Contact forces on a line: energy bounds for AABBC with masses 3 : 1 : 2

Particles on a continuous line, at zero total momentum, have H = Σpᵢ²/2mᵢ − Σgᵢⱼ δ(xᵢ − xⱼ), with ħ = 1, masses m_A = 3, m_B = 1 and m_C = 2, and couplings g_AA = 3, g_AB = 4, g_AC = 1, g_BB = −1 and g_BC = 3. Like particles are bosons. Bound the bottom E of the spectrum of AABBC, and test its stability.

Bounds given as decimals are rounded outwards (lower ones down, upper ones up), and decimal values of ε down. Percentages come from the printed numbers.

Pairs. If the kinetic energy is shared out as Σaᵢⱼpᵢⱼ², with pᵢⱼ conjugate to xᵢ − xⱼ, each attractive pair contributes at least −g²/4a. With μ the reduced mass, the naive a = 1/(8μ) drops the pairs' overall motion, and Hall and Post's a = (mᵢ + mⱼ)/(2μΣm) does not. Their optimized version also mixes spectators' momenta into each pᵢⱼ (particles are numbered alphabetically). Percentages are gaps to the best upper bound, relative to its size.
The attractive pairs AA, AB, AC and BC get a = (1/12, 1/6, 5/48, 3/16) and E ≥ −27 + 4 × (−24) + 2 × (−12/5) + 2 × (−12) = −759/5 (145%), or a = (1/5, 4/15, 5/24, 9/40) and E ≥ −45/4 + 4 × (−15) + 2 × (−6/5) + 2 × (−10) = −1873/20 (51%). With p₁₂ = (p₁ − p₂)/2, p₁₃ = (p₁ − p₃)/2 + (1/5)p₂ + (4/15)p₄ + (1/6)p₅, p₁₅ = (p₁ − p₅)/2 + (7/32)p₂ + (3/16)(p₃ + p₄) and p₃₅ = (p₃ − p₅)/2 + (1/42)(p₁ + p₂) − (1/21)p₄, the shares can be a = (0.19393, 0.34949, 0.085860, 0.29070), rounded down, and E ≥ −78.69 (27%).

Orderings. Cut space into the orderings of the particles, and split each contact's g into shares y and y′ for the two orderings that meet there. In one ordering, give the particles numbers u that step up by y from left to right. Completing the squares |∂ᵢΨ + 2mᵢuᵢΨ|², with Σmu shifted to 0, absorbs those shares and leaves the energy ε = −2[Σmu² − (Σmu)²/Σm], so E ≥ min ε. One choice is y = g/2. Another is Barta's, 2mᵢuᵢ = −∂ᵢ ln ψ for ψ = exp(−Σκᵢⱼ|xᵢ − xⱼ|) with κ = μg, and then ε is ψ's local energy. Mirror images are counted together.
Here κ = 9/2 (AA), 3 (AB), 6/5 (AC), −1/2 (BB) and 2 (BC).
ordering | ε for y = g/2 | 2mu from ψ | its ε
AABBC | −57 | −117/10, −27/10, 9/2, 7/2, 32/5 | −1263/25
AABCB | −2049/20 | −117/10, −27/10, 9/2, 12/5, 15/2 | −1593/25
AACBB | −27 | −117/10, −27/10, −8/5, 17/2, 15/2 | −2223/25
ABABC | −156 | −117/10, −3/2, 33/10, 7/2, 32/5 | −1053/25
ABACB | −444/5 | −117/10, −3/2, 33/10, 12/5, 15/2 | −1383/25
ABBAC | −266/5 | −117/10, −3/2, −5/2, 93/10, 32/5 | −1293/25
ABBCA | −42 | −117/10, −3/2, −5/2, 4, 117/10 | −1347/25
ABCAB | −396/5 | −117/10, −3/2, 0, 57/10, 15/2 | −1437/25
ABCBA | −156 | −117/10, −3/2, 0, 3/2, 117/10 | −1197/25
ACABB | −389/20 | −117/10, −4, −3/10, 17/2, 15/2 | −2277/25
ACBAB | −444/5 | −117/10, −4, 5/2, 57/10, 15/2 | −1587/25
BAABC | −474/5 | −15/2, −57/10, 33/10, 7/2, 32/5 | −1293/25
BAACB | −42 | −15/2, −57/10, 33/10, 12/5, 15/2 | −1623/25
BABAC | −524/5 | −15/2, −57/10, −5/2, 93/10, 32/5 | −1533/25
BACAB | −28 | −15/2, −57/10, 0, 57/10, 15/2 | −1677/25
BBAAC | −37 | −15/2, −17/2, 3/10, 93/10, 32/5 | −2223/25
Halving is limited by ABABC, where u = (0, 2, 4, 6, 15/2) and E ≥ −2[401/2 − 35²/10] = −156 (151%). Barta's choice is limited by ACABB, and gives E ≥ −2277/25 (47%).

Best shares. Maximizing min ε, with y + y′ ≥ g at each contact, is a convex problem, whose solution is rounded here. The last column compares its multipliers with the orderings' probabilities in the best one-term trial state, each rounded so that they add up to 1.
ordering | y | ε | probability
AABBC | 1.5, 2.7, −0.5, 0.65 | −62.81 | 0.053 / 0.063
AABCB | 1.5, 2.35, −0.69, 2.35 | −62.37 | 0.068 / 0.066
AACBB | 1.5, 0.11, 3.69, −0.5 | −62.62 | 0.060 / 0.052
ABABC | 1.52, 1.3, 1.42, 0.32 | −62.52 | 0.055 / 0.068
ABACB | 1.27, 1.65, 0.18, 2.68 | −62.76 | 0.069 / 0.070
ABBAC | 1.8, −0.5, 2.58, 0.24 | −62.47 | 0.042 / 0.047
ABBCA | 1.73, −0.5, 2.25, 0.76 | −62.81 | 0.026 / 0.029
ABCAB | 1.25, 1.17, 0.82, 2.51 | −62.70 | 0.054 / 0.055
ABCBA | 1.49, 0.75, 0.75, 1.49 | −62.47 | 0.014 / 0.016
ACABB | 0.85, 0.89, 3.46, −0.5 | −62.74 | 0.056 / 0.048
ACBAB | 0.8, 1.83, 0.54, 2.27 | −62.30 | 0.050 / 0.048
BAABC | 2.48, 1.5, 1.78, 0.02 | −62.56 | 0.106 / 0.114
BAACB | 2.73, 1.5, 0.11, 2.98 | −62.56 | 0.123 / 0.119
BABAC | 2.2, 0.65, 2.22, 0.2 | −62.80 | 0.082 / 0.079
BACAB | 2.75, 0.89, 0.89, 2.75 | −62.51 | 0.048 / 0.047
BBAAC | −0.5, 3.35, 1.5, 0.15 | −62.57 | 0.094 / 0.079
So E ≥ −62.81, and with six decimals in y, E ≥ −62.60 (0.90%, 0.1 s).

Upper bounds. The state exp(−Σ c × gap between neighbours) is continuous if each rate c depends only on the two groups that the gap separates, and an ordering then has weight Π1/c, as does its mirror image.
Barta's ψ has c = 117/10 (A|ABBC), 15/2 (B|AABC), 32/5 (C|AABB), 72/5 (AA|BBC), 66/5 (AB|ABC), 157/10 (AC|ABB), 16 (BB|AAC) and 99/10 (BC|AAB), and the weighted mean of its ε gives E ≤ −61.04. Rates (12, 7.1, 7.4, 15, 14, 16, 14, 11) give −61.72, and a sum of six such terms gives −62.04 (7.3 s).

Result. The same method bounds the fragments, whose energies are the break-up thresholds. For the whole cluster, −62.60 ≤ E ≤ −62.04. The thresholds obey E(AABB) ≥ −42.47, E(AABC) ≥ −36.02, E(AAB) + E(BC) ≥ −28.38 and E(ABBC) ≥ −23.46, and the rest are no lower than the last, so AABBC is stable by at least 19.